Temple and Schur bounds for V₃Cr as a three-armed star

Site 1 is Cr³⁺ (s = 3/2); sites 2, 3, 4 are V⁴⁺ (s = 1/2). H = Σ J Sᵢ·Sⱼ over 3 bonds (model values, cm⁻¹):
J = 40 on 1–3
J = 30 on 1–2
J = 20 on 1–4
Bound E(S), the lowest energy of total spin S, and find the ground state's spin.

Bounds are rounded outwards (lower ones down, upper ones up), and the squared elements w and the terms of Schur's sum are rounded up. Errors and differences come from the printed numbers.

With S(…) summing spins, H is H₀ = 30 S₁·S(2,3,4) plus V = 10 S₁·S₃ − 10 S₁·S₄. If S(2,4) and S(2,3,4) have spins a and b, H₀ has Kambe's levels ε = −15 b(b+1) + 15 S(S+1) − 56.25. Piece by piece,
  10 S₁·S₃ ≥ −10×(1/2)×(3/2 + 1) = −12.5
  −10 S₁·S₄ ≥ −10×(3/2)×(1/2) = −7.5
So V ≥ −12.5 − 7.5 = −20.

By Weyl, a sector's nth level is at least its nth ε − 20; ρ is this bound for n = 2. Its first Kambe state has ⟨H⟩ = η ≥ E, where each bond of V adds J × projection factors × the dot product of the groups it joins. V's squared elements w to other states follow from 6j symbols, and only nonzero ones are listed. Temple gives E ≥ η − Σw/(ρ − η) if η < ρ. The Schur complement gives E ≥ L if L < ρ and Σ w/(ε − 20 − L) ≤ η − L.

S = 1, 3 multiplets: (a, b) = (1, 3/2) at ε = −82.5, (0, 1/2) at −37.5, (1, 1/2) at −37.5.
  η = −82.5 + 10×(1/3)×(−11/4) − 10×(1/3)×(−11/4) = −82.5, and ρ = −57.5.
  To (0, 1/2) at −37.5: w = 10²×5/12 < 41.667
  To (1, 1/2) at −37.5: w = (2×10 + 10)²×5/36 = 125
  Temple: E ≥ −82.5 − 166.667/25 ≥ −89.17.
  Schur: L = −87.97 works, as 41.667/30.47 + 125/30.47 ≤ 1.3675 + 4.1024 = 5.4699 ≤ 5.47.

S = 0, 1 multiplet: (a, b) = (1, 3/2) at ε = −112.5.
  η = −112.5 + 10×(1/3)×(−15/4) − 10×(1/3)×(−15/4) = −112.5, which is E.

Diagonalization certifies −86.248 ≤ E(1) ≤ −86.247. Errors from that upper end, relative to η − E ≈ −82.5 + 86.247 = 3.747, with Schur and Ritz keeping the lowest Kambe states exactly:
  Weyl: ≥ −102.5 (434%)
  Temple: ≥ −89.17 (78%)
  1 state: ≥ −87.97 (46%), ≤ −82.5 (100%)
Second-order perturbation theory, −82.5 − 41.667/45 − 125/45 ≈ −86.204, is too high by 1.1% of η − E.

For other spins Weyl gives E(2) ≥ −42.5 from (1, 3/2), E(3) ≥ 47.5 from (1, 3/2). So S = 0 is lowest, by between −86.248 + 112.5 = 26.252 and −86.247 + 112.5 = 26.253 cm⁻¹.